Raising a lower bound with cutting planes, one fixed square at a time: one O–O σ bond and one lone pair of the molecule CH₅NO₂ (SMILES CNOO)

The molecule CH₅NO₂ (SMILES CNOO, with its heavy atoms numbered from the left). Bond lengths in Å: O3–O4 1.51. We keep 4 electrons in 3 delocalized RHF/cc-pVDZ orbitals, named by their main parts, and freeze the other 30. Filled in the mean field: 1 = sp(O4) + σ(O3–O4), 2 = sp(O4) − σ(O3–O4). Empty: 3 = σ*(O3–O4).

Let a_p and b_p remove an up and a down electron from orbital p, and E_pq = a_p†a_q + b_p†b_q. Then H = Σ h_pq E_pq + ½ Σ (pq|rs) (E_pq E_rs − δ_qr E_ps) is defined by these rounded integrals, with h_pq = h_qp and (pq|rs) = (qp|rs) = (rs|pq). Any others are set to zero. That can drop small repulsion integrals, apart from their mean field, which we add to h. With that and the rounding, this H is only a model of the active space. Energies are in millihartree.
h11 = −2930, h22 = −2398, h33 = −1836, h12 = −81, h13 = 267, h23 = −218
(11|11) = 785, (11|22) = 633, (11|33) = 609, (22|22) = 635, (22|33) = 590, (33|33) = 666
(12|12) = 134, (13|13) = 104, (23|23) = 168
(11|12) = 45, (11|13) = −124, (11|23) = 74, (22|12) = 36, (22|13) = −23, (22|23) = 54, (33|12) = −64, (33|13) = −20, (33|23) = −41
(12|13) = −17, (12|23) = 97, (13|23) = −77

E₀ is the lowest energy of this finite-basis H for 4 electrons with total spin 0. ⟨H⟩ is linear in the moments γ_pq = ⟨E_pq⟩ and Γ(pq|rs) = ⟨E_pq E_rs⟩ − δ_qr γ_ps, the spin-free one- and two-electron reduced density matrices (RDMs). As H is real, we can take the state to be real, with γ_pq = γ_qp and Γ(pq|rs) = Γ(rs|pq) = Γ(qp|sr). Minimizing ⟨H⟩ over all values of the moments that meet a chosen set of necessary conditions is a semidefinite program, and gives a lower bound (the variational 2-RDM method, or bootstrap).

Our operators are the excitations E_pq, the triplet excitations M_pq = √6 b_p†a_q, the singlet pairs S_pq = b_q a_p + b_p a_q, the triplet pairs T_pq = √6 a_q a_p, the hole pairs S† and T†, and c_p = √2 a_p and c†. The square roots only clear fractions. Averaging a state over all directions of its spin leaves γ and Γ unchanged, so we always do so, for trial states too. Then γ and Γ determine the averages of our operators' products. Normal ordering gives
⟨M_pq†M_rs⟩ = 3δ_pr γ_qs − Γ(qp|rs) − 2Γ(qs|rp)
⟨S_pq†S_rs⟩ = Γ(pr|qs) + Γ(ps|qr)
For holes, add 2δ_pq w_rs + 2δ_rs w_pq − δ_ps w_rq − δ_rq w_ps to each Γ(pq|rs), where w = δ − γ.

The N-representability conditions that we impose are:
- Sum rules, two for the number of electrons and one for the total spin: R = Σ γ_pp − 4, R_pq = Σ_r Γ(pq|rr) − 3γ_pq and V_pq = Σ_r Γ(pr|rq) are zero.
- Box bounds: 0 ≤ γ_pp ≤ 2, 0 ≤ Γ(pp|qq) ≤ 4, and any other γ is within ±1 and Γ within ±2.
- ⟨A†A⟩ ≥ 0 for each single operator A above.
- The square O†O has ⟨O†O⟩ ≥ 0 for every real combination O of the operators in a chosen basis, so that their moment matrix ⟨A†B⟩ is positive semidefinite. It has a block for each type of operator, and the constant 1 counts as type E. Complete blocks give the P (S, T), Q (S†, T†) and G (E, M) conditions. With only two holes, Q alone would already be exact.

This H is small enough to diagonalize, so we do that first. To make a trial state, we take the main kets of the exact lowest state, and optimize and round their amplitudes. This trial state, which we don't normalize, gives an upper bound. In its kets, pq creates the singlet pair a_p†b_q† + a_q†b_p†, and pp creates a_p†b_p†.
ψ = 100|11 22⟩ − 15|11 33⟩ − 6|12 33⟩ − 5|22 33⟩ − |11 23⟩
Its energy is U ≈ −7011.705, and its correlation energy, counted from its first ket, is 40. The orbitals hold 1.99, 1.95 and 0.06 electrons. By the gap we mean U minus the lower bound, and by a gain or loss a rise or fall of the lower bound. We also solve with complete blocks beforehand, and use that bound and E₀ to judge our progress and decide when to stop.

We start with the operators that come nearest to annihilating ψ, those whose ⟨A†A⟩ in ψ is under 0.3 times its average over all states with this number and spin:
Block E: E12, E13, E21, E23, E33
Block M: all but M31 and M32
Block S: S13, S23, S33
Block S†: all but S33†
Block T: T13, T23
Block c: c3
Block c†: c1†, c2†
The bound is then −7826.

Instead of enlarging the basis, we now add cutting planes: single conditions ⟨O†O⟩ ≥ 0, in which O has up to 3 terms with fixed coefficients. The most violated cut on a few operators is the lowest eigenvector of their moment matrix at the minimizer. We also try 1 − θ times that matrix plus θ times the trial state's, which favours an O that nearly annihilates ψ. The eigenvectors are scaled and rounded to integers.

If the square averages to −v at the minimizer and to s in ψ, then moving the minimizer a fraction v/(v + s) of the way to ψ satisfies the cut. So its gain has the ceiling gap × v/(v + s). At each step we search all the operators, in the basis or not, for small sets that give a violated cut, and shortlist up to ten by cheap estimates that use ψ. We make their cuts for θ = 0, 0.5, 0.8 and 0.95, and discard any that the minimizer satisfies. We try the rest by solving again, and keep the best. Those that we show or work through are picked afterwards: the winner, and a random sample that favours cuts from the same set. Choices are made before rounding, and ties or very near ties are broken arbitrarily. Gains, losses and computed bounds follow from the rounded gaps, so a very small gain or loss shows as zero. Moments, matrix entries, weights and other diagnostics are each rounded from unrounded values, so they can disagree in the last digits, or show as zero when small. Numbers are computed in floating point unless they are called proved. Proved bounds are rounded outwards, and the windows between them come from the printed numbers, as do percentages. By the minimizer we mean the optimal moments, taken near their analytic centre if they aren't unique.

The dual solution is a certificate: it writes ⟨H⟩ as the bound plus nonnegative terms, such as weighted squares. A term's slack is its value in ψ, so the slacks add up to the gap and show where the bound, or ψ, falls short. In a tight certificate, an operator's square can therefore have a large weight only if the operator nearly annihilates ψ. A certificate's split into squares isn't unique, so squares that we quote in different places can come from different splits.

Step 1. The gap is 814. We try 18 cuts, and show 7.
Slack in each block or other part of the certificate, leaving out any that rounds to zero: box bounds 782, single operators 13, E 4, M 5, S 2, S† 5, T 1, c 1, c† 1.
Terms with most slack, taking at most one from each block: 154(2 − Γ(13|23)) has 290; 168(2 + Γ(23|23)) has 287; 104(2 + Γ(13|13)) has 198.
The minimizer has Γ(13|13) = −2 (−0.10 in ψ; coefficient 104 in ⟨H⟩, counting every term with this moment) and Γ(13|23) = 2 (0.12 in ψ; coefficient −154 in ⟨H⟩). For A = S33, B = S11 and C = S12,
⟨A†A⟩ = 2Γ(33|33) = 0
⟨A†B⟩ = 2Γ(13|13) = −4, ⟨B†B⟩ = 2Γ(11|11) = 4
⟨A†C⟩ = 2Γ(13|23) = 4, ⟨B†C⟩ = 2Γ(11|12) = 0, ⟨C†C⟩ = Γ(11|22) + Γ(12|21) = 2
In ψ, these entries are 0.125; −0.194, 3.96; 0.232, 0.03, 1.95.
θ | O | ⟨O†O⟩ | in ψ | ceiling | gain
0 | 2A + B − C | −26 | 4.6 | 692 | 338
0.8 | 4A − 2C + B | −84 | 8.4 | 740 | 404
0.95 | 8A − 2C + B | −180 | 9.1 | 775 | 433
0.95 | 4 M23 − 3 M13 − M32 | −78 | 1.2 | 802 | 546
0.95 | 5 S33 − S12 + S22 | −74 | 0.8 | 805 | 569
0.5 | S11† − S12† + S33† | −12 | 3.1 | 647 | 312
0.95 | 4 S22† + 3 S11† + S33† | −52 | 0.2 | 811 | 458
We keep the square of 5 S33 − S12 + S22. To see why S33 and S22 go together, note that S33|11 33⟩ = S22|11 22⟩. These kets have amplitudes −15 and 100 in ψ, so they cancel in S33 + 0.15 S22. Its square averages to 0.038 in ψ, against 0.12 for S33 alone.

Step 2. The gap is 244.5. We try 33 cuts, and show 8.
Terms with most slack: 104(2 + Γ(13|13)) has 198.
The minimizer has Γ(13|13) = −2 (−0.10 in ψ; coefficient 104 in ⟨H⟩) and Γ(13|23) = −1.70 (0.12 in ψ; coefficient −154 in ⟨H⟩). For A = S11†, B = S12† and C = S33†,
⟨A†A⟩ = 4 − 4γ11 + 2Γ(11|11) = 0
⟨A†B⟩ = −2γ12 + 2Γ(11|12) = 0, ⟨B†B⟩ = 2 − γ11 − γ22 + Γ(11|22) + Γ(12|21) = 0
⟨A†C⟩ = 2Γ(13|13) = −4, ⟨B†C⟩ = 2Γ(13|23) = −3.40, ⟨C†C⟩ = 4 − 4γ33 + 2Γ(33|33) = 4
In ψ, these entries are 0.0097; −0.012, 0.014; −0.194, 0.2325, 3.874.
θ | O | ⟨O†O⟩ | in ψ | ceiling | gain
0 | A + B + C | −11 | 4.0 | 179 | 37.8
0.5 | 2A + 2B + C | −26 | 4.0 | 212 | 44.8
0.8 | 3A + 2B + C | −34 | 3.6 | 221 | 86.5
0.95 | 9A + B + C | −75 | 1.4 | 240 | 211.1
0.5 | 2 M13 + M23 − M31 | −28 | 5.4 | 205 | 103.8
0.5 | 2 M13 − M31 | −18 | 4.8 | 193 | 156.0
0.95 | 5 M23 − M32 | −54 | 0.9 | 240 | 25.2
0.8 | 4 S11† + S33† | −28 | 2.5 | 224 | 182.0
We keep the square of 9 S11† + S12† + S33†. Note that S11†|22 33⟩ = S33†|11 22⟩. These kets have amplitudes −5 and 100 in ψ, so they cancel in S11† + 0.05 S33†. Its square averages to 0 in ψ, against 0.010 for S11† alone.

Step 3. The gap is 33.4. We try 34 cuts, and show 8.
The minimizer has Γ(23|23) = −2 (−0.29 in ψ; coefficient 168 in ⟨H⟩) and γ23 = −1.00 (−0.02 in ψ; coefficient −436 in ⟨H⟩). For A = M23, B = M32 and C = M33,
⟨A†A⟩ = 3γ33 − 2Γ(22|33) − Γ(23|32) = 0.38
⟨A†B⟩ = −3Γ(23|23) = 6, ⟨B†B⟩ = 3γ22 − 2Γ(22|33) − Γ(23|32) = 4.22
⟨A†C⟩ = −3Γ(23|33) = −0.09, ⟨B†C⟩ = 3γ23 − 3Γ(23|33) = −3.09, ⟨C†C⟩ = 3γ33 − 3Γ(33|33) = 0.07
In ψ, these entries are 0.15; 0.87, 5.81; −0.01, −0.06, 0.00.
θ | O | ⟨O†O⟩ | in ψ | ceiling | gain
0 | A − B − C | −13 | 4.1 | 25.4 | 4.6
0.5 | 2A − B − C | −24 | 2.9 | 30 | 5.4
0.8 | 3A − B − C | −34 | 1.9 | 32 | 5.1
0.95 | 4A − 2C − B | −48 | 1.2 | 33 | 5.5
0.5 | 2 E23 + E32 | −6.0 | 1.0 | 28.6 | 4.0
0.95 | 9 S33 + 2 S22 + S11 | −108 | 5.3 | 32 | 4.3
0.5 | 2 S33 + S22 | −7.8 | 2.1 | 26.3 | 2.7
0.95 | 4 S22† + 3 S11† + S33† | −53 | 0.2 | 33 | 9.0
We keep the square of 4 S22† + 3 S11† + S33†. Note that S22†|11 33⟩ = S33†|11 22⟩. These kets have amplitudes −15 and 100 in ψ, so they cancel in S22† + 0.15 S33†. Its square averages to 0 in ψ, against 0.087 for S22† alone.

Step 4. The gap is 24.36. We try 28 cuts, and show 8.
Slack by part: box bounds 2.4, M 5.6, cuts 10.7, S† 5.7.
Terms with most slack: the square of S33 − 0.2 S12 + 0.2 S22 with weight 206 has 7; the square of S12† − 0.74 S22† − 0.54 S13† + 0.43 S23† + … with weight 40 has 6.
The minimizer has Γ(13|23) = 2 (0.12 in ψ; coefficient −154 in ⟨H⟩) and Γ(13|13) = −1.49 (−0.10 in ψ; coefficient 104 in ⟨H⟩). For A = S11†, B = S12† and C = S33†,
⟨A†A⟩ = 4 − 4γ11 + 2Γ(11|11) = 0.52
⟨A†B⟩ = −2γ12 + 2Γ(11|12) = −0.01, ⟨B†B⟩ = 2 − γ11 − γ22 + Γ(11|22) + Γ(12|21) = 0.00
⟨A†C⟩ = 2Γ(13|13) = −2.98, ⟨B†C⟩ = 2Γ(13|23) = 4, ⟨C†C⟩ = 4 − 4γ33 + 2Γ(33|33) = 3.28
In ψ, these entries are 0.01; −0.01, 0.014; −0.19, 0.23, 3.87.
θ | O | ⟨O†O⟩ | in ψ | ceiling | gain
0 | A − B + C | −10 | 3.1 | 18.6 | 0.36
0.5 | 2B − A − C | −18 | 2.7 | 21.2 | 0.41
0.8 | 3B − 2A − C | −30 | 2.0 | 22.8 | 0.45
0.95 | 6B − 3A − C | −58 | 0.9 | 24.0 | 3.64
0.8 | 3 E23 − 2 E13 − E31 | −15 | 1.6 | 22.0 | 0.45
0.8 | 3 M23 − 2 M13 + M31 | −44 | 4.9 | 21.9 | 0.45
0.95 | 7 M23 + M31 | −68 | 8.4 | 21.7 | 0.59
0.5 | 3 S33 − 2 S12 | −35 | 6.1 | 20.7 | 0.41
We keep the square of 6 S12† − 3 S11† − S33†. Since S11† puts an electron into the nearly full sp(O4) + σ(O3–O4), it nearly annihilates ψ, and its square averages to only 0.010 there.

Step 5. The gap is 20.72. We try 18 cuts, and show 7.
The minimizer has Γ(12|21) = −2 (−1.93 in ψ; coefficient 134 in ⟨H⟩) and γ22 = 2 (1.95 in ψ). For A = S12† and B = S33†,
⟨A†A⟩ = 2 − γ11 − γ22 + Γ(11|22) + Γ(12|21) = 0
⟨A†B⟩ = 2Γ(13|23) = 0.24, ⟨B†B⟩ = 4 − 4γ33 + 2Γ(33|33) = 4
In ψ, these entries are 0.01395; 0.2325, 3.874.
θ | O | ⟨O†O⟩ | in ψ | ceiling | gain
0 | 14A − B | −2.7 | 0.10 | 20.0 | 6.05
0.5 | 15A − B | −3.2 | 0.04 | 20.5 | 6.65
0.8 | 16A − B | −3.7 | 0.01 | 20.7 | 7.17
0.95 | 8 E23 + 1 | −15 | 4.0 | 16.4 | 1.87
0.95 | 16 E23 + E22 | −60 | 16 | 16.4 | 1.87
0.95 | 17 M33 − 5 M22 + M32 | −126 | 4.1 | 20.1 | 1.91
0.95 | 22 S23† − S33† | −84 | 2.4 | 20.1 | 1.91
We keep the square of 16 S12† − S33†. Note that S12†|12 33⟩ = −S33†|11 22⟩. These kets have amplitudes −6 and 100 in ψ, so they cancel in S12† − 0.06 S33†. Its square averages to 0 in ψ, against 0.014 for S12† alone.

Step 6. The gap is 13.55. We try 16 cuts, and show 3.
Terms with most slack: the square of S22† + 0.75 S11† + 0.25 S33† with weight 139 has 2.1; the square of S33 − 0.2 S12 + 0.2 S22 with weight 37 has 1.2.
The minimizer has γ22 = 2 (1.95 in ψ). For A = S22† and B = S33†,
⟨A†A⟩ = 4 − 4γ22 + 2Γ(22|22) = 0
⟨A†B⟩ = 2Γ(23|23) = −0.475, ⟨B†B⟩ = 4 − 4γ33 + 2Γ(33|33) = 4
In ψ, these entries are 0.087; −0.58, 3.87.
θ | O | ⟨O†O⟩ | in ψ | ceiling | gain
0 | 7A + B | −2.6 | 0.01 | 13.5 | 4.77
0 | 2 E23 + E22 | −4.0 | 4.0 | 6.8 | 1.00
0 | 3 M22 − 3 M33 − 2 M32 | −48 | 22 | 9.3 | 1.33
We keep the square of 7 S22† + S33†.

Step 7. The gap is 8.78. We try 19 cuts, and show 8.
Slack by part: box bounds 2.0, M 1.5, cuts 3.8, S† 1.5.
Terms with most slack: the square of S11† + 0.11 S12† + 0.11 S33† with weight 181 has 3.2; 2.0(1 + γ23) has 2.0.
The minimizer has γ11 = 1.999 (1.988 in ψ). For A = S11† and B = S33†,
⟨A†A⟩ = 4 − 4γ11 + 2Γ(11|11) = 0.000
⟨A†B⟩ = 2Γ(13|13) = −0.236, ⟨B†B⟩ = 4 − 4γ33 + 2Γ(33|33) = 3.97
In ψ, these entries are 0.0097; −0.1937, 3.87.
θ | O | ⟨O†O⟩ | in ψ | ceiling | gain
0 | 14A + B | −2.6 | 0.35 | 7.7 | 3.81
0.5 | 16A + B | −3.6 | 0.15 | 8.4 | 4.51
0.8 | 18A + B | −4.5 | 0.04 | 8.7 | 5.04
0.95 | 19A + B | −5.0 | 0.01 | 8.8 | 5.25
0.95 | 8 E23 + 1 | −14 | 4.0 | 6.8 | 1.78
0 | 3 M22 − 3 M33 − 2 M32 | −48 | 22 | 6.0 | 1.34
0.95 | 22 M33 + M32 | −126 | 3.5 | 8.5 | 1.91
0.5 | 4 S23† − S33† | −12 | 3.6 | 6.8 | 1.51
We keep the square of 19 S11† + S33†.

Step 8. The gap is 3.53. We try 19 cuts, and show 7.
Terms with most slack: 2.0(1 + γ23) has 2.0; the square of S22† + 0.75 S11† + 0.25 S33† with weight 32 has 0.5.
The minimizer has γ23 = −1 (−0.02 in ψ; coefficient −436 in ⟨H⟩). For A = M33 and B = M32,
⟨A†A⟩ = 3γ33 − 3Γ(33|33) = 0.003
⟨A†B⟩ = 3γ23 − 3Γ(23|33) = −3.01, ⟨B†B⟩ = 3γ22 − 2Γ(22|33) − Γ(23|32) = 5.89
In ψ, these entries are 0.0006; −0.058, 5.81.
θ | O | ⟨O†O⟩ | in ψ | ceiling | gain
0 | 2A + B | −6.1 | 5.6 | 1.84 | 1.02
0.5 | 4A + B | −18 | 5.4 | 2.72 | 1.51
0.8 | 7A + B | −36 | 5.0 | 3.1 | 1.72
0.95 | 22A + B | −125 | 3.5 | 3.4 | 1.90
0 | 2 E23 + E22 | −3.9 | 4.0 | 1.74 | 0.99
0.95 | 17 M33 − 5 M22 + M32 | −125 | 4.1 | 3.4 | 1.90
0.95 | 22 S23† − S33† | −84 | 2.4 | 3.4 | 1.91
We keep the square of 22 S23† − S33†. Since S23† puts an electron into the nearly full sp(O4) − σ(O3–O4), it nearly annihilates ψ, and its square averages to only 0.0004 there.

Step 9. The gap is 1.623. We try 16 cuts, and show 6.
Slack by part: M 0.60, cuts 0.60, S† 0.42.
Terms with most slack: the square of S22† + 0.75 S11† + 0.25 S33† with weight 32 has 0.48; the square of S13† + 0.25 S11† − 0.22 S23† − 0.2 S12† + … with weight 64 has 0.42.
The minimizer has Γ(12|12) = −0.005 (0.015 in ψ; coefficient 134 in ⟨H⟩) and γ22 = 1.967 (1.949 in ψ). For A = S11†, B = S22† and C = S33†,
⟨A†A⟩ = 4 − 4γ11 + 2Γ(11|11) = 0.001
⟨A†B⟩ = 2Γ(12|12) = −0.010, ⟨B†B⟩ = 4 − 4γ22 + 2Γ(22|22) = 0.064
⟨A†C⟩ = 2Γ(13|13) = −0.12, ⟨B†C⟩ = 2Γ(23|23) = −0.50, ⟨C†C⟩ = 4 − 4γ33 + 2Γ(33|33) = 3.93
In ψ, these entries are 0.00969; 0.02906, 0.08718; −0.1937, −0.5812, 3.874.
θ | O | ⟨O†O⟩ | in ψ | ceiling | gain
0 | 6A + 6B + C | −1.9 | 0.15 | 1.50 | 0.648
0.8 | 5A + 5B + C | −1.1 | 0 | 1.62 | 1.287
0.8 | 20 E13 + E31 − E32 | −0.17 | 0.078 | 1.11 | 0.020
0.95 | 20 S11† + S33† | −0.18 | 0 | 1.62 | 0.165
0.95 | 16 S12† − 14 S22† − 3 S33† | −2.8 | 0.01 | 1.62 | 0.630
0.8 | 18 S12† − S33† | −0.44 | 0.025 | 1.54 | 0.548
We keep the square of 5 S11† + 5 S22† + S33†.

Step 10. The gap is 0.336. We try 21 cuts, and show 7.
Terms with most slack: the square of S22† + 0.75 S11† + 0.25 S33† with weight 6.0 has 0.09; the square of S13† − 0.87 S12† − 0.34 S11† + 0.25 S23† + … with weight 56 has 0.08; the square of M11 − 0.82 M22 + 0.45 M21 − 0.34 M12 + … with weight 13 has 0.06.
The minimizer has Γ(23|23) = −0.34 (−0.29 in ψ; coefficient 168 in ⟨H⟩) and Γ(22|22) = 1.930 (1.942 in ψ). For A = S22†, B = S13† and C = S33†,
⟨A†A⟩ = 4 − 4γ22 + 2Γ(22|22) = 0.1166
⟨A†B⟩ = 2Γ(12|32) = −0.0053, ⟨B†B⟩ = 2 − γ11 − γ33 + Γ(11|33) + Γ(13|31) = 0.000
⟨A†C⟩ = 2Γ(23|23) = −0.683, ⟨B†C⟩ = −2γ13 + 2Γ(13|33) = −0.001, ⟨C†C⟩ = 4 − 4γ33 + 2Γ(33|33) = 3.85
In ψ, these entries are 0.0872; 0, 0; −0.5812, 0, 3.874.
θ | O | ⟨O†O⟩ | in ψ | ceiling | gain
0 | 6A + 4B + C | −0.41 | 0.039 | 0.31 | 0.000
0.5 | 6A + 5B + C | −0.48 | 0.039 | 0.31 | 0.000
0.8 | 13A + 11B + 2C | −2.0 | 0.01 | 0.33 | 0.000
0.8 | 20 M23 − 3 M32 + M31 | −1.1 | 0.23 | 0.278 | 0.158
0.95 | 40 M33 − M23 + M32 | −3.8 | 1.2 | 0.255 | 0.031
0.8 | 13 S22† + 2 S33† | −0.42 | 0.010 | 0.33 | 0.101
0 | 33 S23† − S33† | −1.6 | 1.7 | 0.163 | 0.023
We keep the square of 20 M23 − 3 M32 + M31. Note that M23|11 33⟩ = −M32|11 22⟩. These kets have amplitudes −15 and 100 in ψ, so they cancel in M23 − 0.15 M32. Its square averages to 0.021 in ψ, against 0.15 for M23 alone.

Step 11. The gap is 0.178. We try 20 cuts, and show 8.
Terms with most slack: the square of S23† − 0.05 S33† with weight 11 has 0.054; the square of M23 − 0.15 M32 + 0.05 M31 with weight 71 has 0.041.
The minimizer has γ23 = −0.044 (−0.016 in ψ; coefficient −436 in ⟨H⟩). For A = S22†, B = S23† and C = S33†,
⟨A†A⟩ = 4 − 4γ22 + 2Γ(22|22) = 0.1153
⟨A†B⟩ = −2γ23 + 2Γ(22|23) = −0.00976, ⟨B†B⟩ = 2 − γ22 − γ33 + Γ(22|33) + Γ(23|32) = 0.00083
⟨A†C⟩ = 2Γ(23|23) = −0.6744, ⟨B†C⟩ = −2γ23 + 2Γ(23|33) = 0.0964, ⟨C†C⟩ = 4 − 4γ33 + 2Γ(33|33) = 3.84
In ψ, these entries are 0.087176; −0.005812, 0.000387; −0.58117, 0.038745, 3.87447.
θ | O | ⟨O†O⟩ | in ψ | ceiling | gain
0 | 5A − 5B + C | −0.48 | 0.15 | 0.136 | 0.039
0.5 | 11A − 11B + 2C | −2.1 | 0.22 | 0.161 | 0.047
0.8 | 6A − 6B + C | −0.53 | 0.006 | 0.176 | 0.042
0.95 | 25A − 25B + 4C | −7.9 | 0 | 0.178 | 0.038
0.8 | 34 M33 − 4 M23 + M32 | −4.0 | 0.36 | 0.163 | 0.037
0.8 | 40 M33 + M32 | −3.4 | 2.1 | 0.110 | 0.028
0 | 11 S22† + 2 S33† | −0.36 | 0.47 | 0.077 | 0.004
0.8 | 40 S23† − S33† | −2.5 | 1.4 | 0.114 | 0.032
We keep the square of 11 S22† − 11 S23† + 2 S33†.

Steps 12 and 13, showing only what we keep:
step | gap | θ | O | ⟨O†O⟩ | in ψ | ceiling | gain
12 | 0.131 | 0.95 | 33 M23 − 5 M32 + 2 M31 | −1.3 | 0.02 | 0.129 | 0.002
13 | 0.129 | 0.5 | 17 S12† − S33† | −0.045 | 0.0015 | 0.125 | 0.065

With 13 cuts, the bound is −7011.769 and the gap is 0.064. We stop here, because the gap meets our target of 0.120. We did try 5 more cuts, which would have gained up to 0.000, but we leave them out. These are the cuts' weights in the final certificate, and what each is now worth:
step | gain when added | weight now | loss if removed now
1 | 569 | 0 | 0.000
2 | 211.1 | 0 | 0.000
3 | 9.0 | 0 | 0.000
4 | 3.64 | 0 | 0.000
5 | 7.17 | 0.069 | 0.000
6 | 4.77 | 0 | 0.000
7 | 5.25 | 0.25 | 0.003
8 | 1.91 | 0 | 0.000
9 | 1.287 | 4.3 | 1.012
10 | 0.158 | 0 | 0.000
11 | 0.047 | 0.023 | 0.043
12 | 0.002 | 0.082 | 0.067
13 | 0.065 | 1.7 | 0.065
Putting the cuts' terms into the basis instead (5 more operators), so that the solver can choose the coefficients, leaves a gap of 0.054.

Completing every block, which gives all of P, Q and G, would leave a gap of 0.054. Adding the T1 and T2 conditions as well, ⟨O†O + OO†⟩ ≥ 0 for every cubic O, would leave 0.054.

For a proof in whole numbers, we take the conditions that we chose, and leave out operators or split blocks wherever that loses little. We then search for whole numbers near their sum-of-squares certificate for 1000⟨H⟩, by lattice reduction and simulated annealing, having found nothing good enough for 10⟨H⟩, 20⟨H⟩, 40⟨H⟩, 100⟨H⟩ or 400⟨H⟩. Each Gram matrix Z below is given by its lower triangle. It is positive semidefinite, since in Gaussian elimination every pivot is positive, and so Σ Z_AB ⟨A†B⟩ ≥ 0.

M22: 218246
M12: −7102 51325
M11: 99866 −12458 50419
M21: −49190 15110 −23768 15126
M13: −37296 −8433 −15783 5667 8573
M23: −33185 −4500 −14255 5963 6870 5721
Pivots: 218246, 51094, 3062, 16, 299, 3.3

S13†: 314973
S11†: −75675 162712
S22†: 41750 −43635 13712
S12†: 14462 29661 −4938 10310
Pivots: 314973, 144530, 365, 72

Single squares, with |O|² = O†O: 87|33 M23 − 5 M32 + 2 M31|² + 318|19 S11† + S33†|² + 3992|5 S11† + 5 S22† + S33†|² + 1758|17 S12† − S33†|² + 23|11 S22† − 11 S23† + 2 S33†|²
Sum rules: −835101 R − 16669 R11 − 104000 R12 − 96740 R13 + 463934 R22 + 56834 R23 + 328538 R33 − 194194 V11 − 142000 V12 + 56742 V13 + 275714 V22 − 136810 V23 − 7858 V33
Subtract the averages of all these from 1000⟨H⟩. For example, these coefficients of 1000⟨H⟩ split as follows:
γ23: −436000 = −249708 (M) + 13156 (single squares) − 28924 (S†) − 170502 (sum rules) − 22 (remainder)
Γ(12|21): 134000 = −465915 (M) + 508062 (single squares) + 10310 (S†) + 81520 (sum rules) + 23 (remainder)
Γ(12|33): −128000 = −27480 (M) + 3480 (single squares) − 104000 (sum rules)
Γ(13|13): 104000 = 104008 (single squares) − 8 (remainder)
Γ(13|23): −154000 = −153996 (single squares) − 4 (remainder)
Γ(13|31): 104000 = −8573 (M) − 348 (single squares) + 314973 (S†) − 202052 (sum rules)
Γ(23|23): 168000 = 167994 (single squares) + 6 (remainder)
The remainder is −7011720 − 22γ23 − 3Γ(11|22) + 2Γ(12|13) + 23Γ(12|21) − 8Γ(13|13) − 4Γ(13|23) − 2Γ(13|33) − 2Γ(22|23) + 23Γ(22|33) + 6Γ(23|23), which by the box bounds is at least −7011848.
So E₀ ≥ −7011848/1000. The computed bound was −7011.769, so this shorter proof gives up 0.079.

With the trial state, we have proved −7011.848 ≤ E₀ ≤ −7011.705, a window of 0.143, or 0.36% of ψ's correlation energy. Our earlier diagonalization gave E₀ ≈ −7011.759, so the lower bound is off by 0.089 and the upper by 0.054.